Temple's inequality by Wick ordering in two dimensions

(a) A particle in two dimensions has H = −∇² + V with V = x⁴/5 − x²y²/10 + y⁴/10 + x² (ħ²/2m = 1). E₀ is its lowest energy. Enclose E₀ from the mean and variance of H in a Gaussian.
(b) As in (a), with V = x⁴/5 − x²y²/5 + y⁴/10 + x².
(c) As in (a), with V = x⁴/5 − x²y²/4 + y⁴/10 + x².

Bounds are rounded outwards (lower ones down, upper ones up), and energy variances are rounded up. Gaps and percentages come from the rounded numbers as printed.

(a) The ground state is unchanged by every reversal of coordinates that keeps V; let E₁ be the next such level. With V₀ = x² + 4y²/9,
  V − V₀ = (1/5)(x² − y²/4)² + (7/80)(y² − 160/63)² − 320/567
V₀'s first such excited state is the one that grows as y² times its Gaussian, at 1 + 2/3 + 4/3 + 4/3 = 13/3, so E₁ ≥ 13/3 − 320/567 > 37/10 = ρ. If E₁ ≥ ρ, then (H − E₀)(H − ρ) ≥ 0, so a state of mean energy η < ρ and variance σ² gives Temple's bounds η − σ²/(ρ − η) ≤ E₀ ≤ η.

If a Gaussian φ² gives x the variance α, the Wick powers :x²: = x² − α, :x³: = x³ − 3αx and :x⁴: = x⁴ − 6αx² + 3α² are orthogonal, with ⟨(:xⁿ:)²⟩ = n!αⁿ. Mixed powers are their products. In them, the constant term of Hφ/φ is η and the rest gives σ².

Take φ = e^(−x²/2 − y²/2), with variances (1/2, 1/2). Then
  Hφ/φ = x⁴/5 − x²y²/10 + y⁴/10 − y² + 2
    = (1/5):x⁴: − (1/10):x²y²: + (1/10):y⁴: + (11/20):x²: − (3/4):y²: + 17/10
  σ² = (1/5)²(3/2) + (1/10)²(1/4) + (1/10)²(3/2) + (11/20)²(1/2) + (3/4)²(1/2) ≤ 0.51
with 55% of that from :y²:. So η = 17/10 and E₀ ≥ 17/10 − 0.51/(37/10 − 17/10) = 289/200 = 1.445.

Take φ = e^(−5x²/8 − 3y²/8), with variances (2/5, 2/3). Then
  Hφ/φ = x⁴/5 − x²y²/10 + y⁴/10 − 9x²/16 − 9y²/16 + 2
    = (1/5):x⁴: − (1/10):x²y²: + (1/10):y⁴: − (179/1200):x²: − (81/400):y²: + 601/375
  σ² = (1/5)²(384/625) + (1/10)²(64/225) + (1/10)²(128/27) + (179/1200)²(8/25) + (81/400)²(8/9) ≤ 0.119
with 40% of that from :y⁴:. So η = 601/375 and E₀ ≥ 601/375 − 0.119/(37/10 − 601/375) > 1.545.

So 1.545 ≤ E₀ ≤ 1.603, a gap of 3.7% of the zero-point energy. Numerically (uncertified) E₀ ≈ 1.5768. On the same scale the lower bounds 1.445 and 1.545 miss it by 8.4% and 2.0%, and the upper bounds 1.700 and 1.603 by 7.8% and 1.7%.

(b) With V₀ = 4x²/9 + 4y²/9,
  V − V₀ = (1/5)(x² − y²/2 + 25/18)² + (1/20)(y² − 5/3)² − 85/162
V₀'s first such excited state is the one that grows as x² times its Gaussian, at 2/3 + 2/3 + 4/3 + 4/3 = 4, so E₁ ≥ 4 − 85/162 > 17/5 = ρ.

Take φ = e^(−x²/2 − y²/2), with variances (1/2, 1/2). Then
  Hφ/φ = x⁴/5 − x²y²/5 + y⁴/10 − y² + 2
    = (1/5):x⁴: − (1/5):x²y²: + (1/10):y⁴: + (1/2):x²: − (4/5):y²: + 67/40
  σ² = (1/5)²(3/2) + (1/5)²(1/4) + (1/10)²(3/2) + (1/2)²(1/2) + (4/5)²(1/2) ≤ 0.53
with 60% of that from :y²:. So η = 67/40 and E₀ ≥ 67/40 − 0.53/(17/5 − 67/40) = 755/552 > 1.367.

Take φ = e^(−5x²/8 − 3y²/8), with variances (2/5, 2/3). Then
  Hφ/φ = x⁴/5 − x²y²/5 + y⁴/10 − 9x²/16 − 9y²/16 + 2
    = (1/5):x⁴: − (1/5):x²y²: + (1/10):y⁴: − (259/1200):x²: − (97/400):y²: + 197/125
  σ² = (1/5)²(384/625) + (1/5)²(64/225) + (1/10)²(128/27) + (259/1200)²(8/25) + (97/400)²(8/9) ≤ 0.151
with 35% of that from :y²:. So η = 197/125 and E₀ ≥ 197/125 − 0.151/(17/5 − 197/125) > 1.493.

So 1.493 ≤ E₀ ≤ 1.576, a gap of 5.4% of the zero-point energy. Numerically (uncertified) E₀ ≈ 1.5394. On the same scale the lower bounds 1.367 and 1.493 miss it by 11% and 3.0%, and the upper bounds 1.675 and 1.576 by 8.8% and 2.4%.

(c) With V₀ = 4x²/9 + 4y²/9,
  V − V₀ = (1/5)(x² − 5y²/8 + 25/18)² + (7/320)(y² − 20/9)² − 40/81
V₀'s first such excited state is the one that grows as x² times its Gaussian, at 2/3 + 2/3 + 4/3 + 4/3 = 4, so E₁ ≥ 4 − 40/81 > 7/2 = ρ.

Take φ = e^(−x²/2 − y²/2), with variances (1/2, 1/2). Then
  Hφ/φ = x⁴/5 − x²y²/4 + y⁴/10 − y² + 2
    = (1/5):x⁴: − (1/4):x²y²: + (1/10):y⁴: + (19/40):x²: − (33/40):y²: + 133/80
  σ² = (1/5)²(3/2) + (1/4)²(1/4) + (1/10)²(3/2) + (19/40)²(1/2) + (33/40)²(1/2) ≤ 0.544
with 63% of that from :y²:. So η = 133/80 and E₀ ≥ 133/80 − 0.544/(7/2 − 133/80) = 80347/58800 > 1.366.

Take φ = e^(−5x²/8 − 3y²/8), with variances (2/5, 2/3). Then
  Hφ/φ = x⁴/5 − x²y²/4 + y⁴/10 − 9x²/16 − 9y²/16 + 2
    = (1/5):x⁴: − (1/4):x²y²: + (1/10):y⁴: − (299/1200):x²: − (21/80):y²: + 586/375
  σ² = (1/5)²(384/625) + (1/4)²(64/225) + (1/10)²(128/27) + (299/1200)²(8/25) + (21/80)²(8/9) ≤ 0.171
with 36% of that from :y²:. So η = 586/375 and E₀ ≥ 586/375 − 0.171/(7/2 − 586/375) > 1.474.

So 1.474 ≤ E₀ ≤ 1.563, a gap of 5.9% of the zero-point energy. Numerically (uncertified) E₀ ≈ 1.5188. On the same scale the lower bounds 1.366 and 1.474 miss it by 10% and 2.9%, and the upper bounds 1.663 and 1.563 by 9.5% and 2.9%.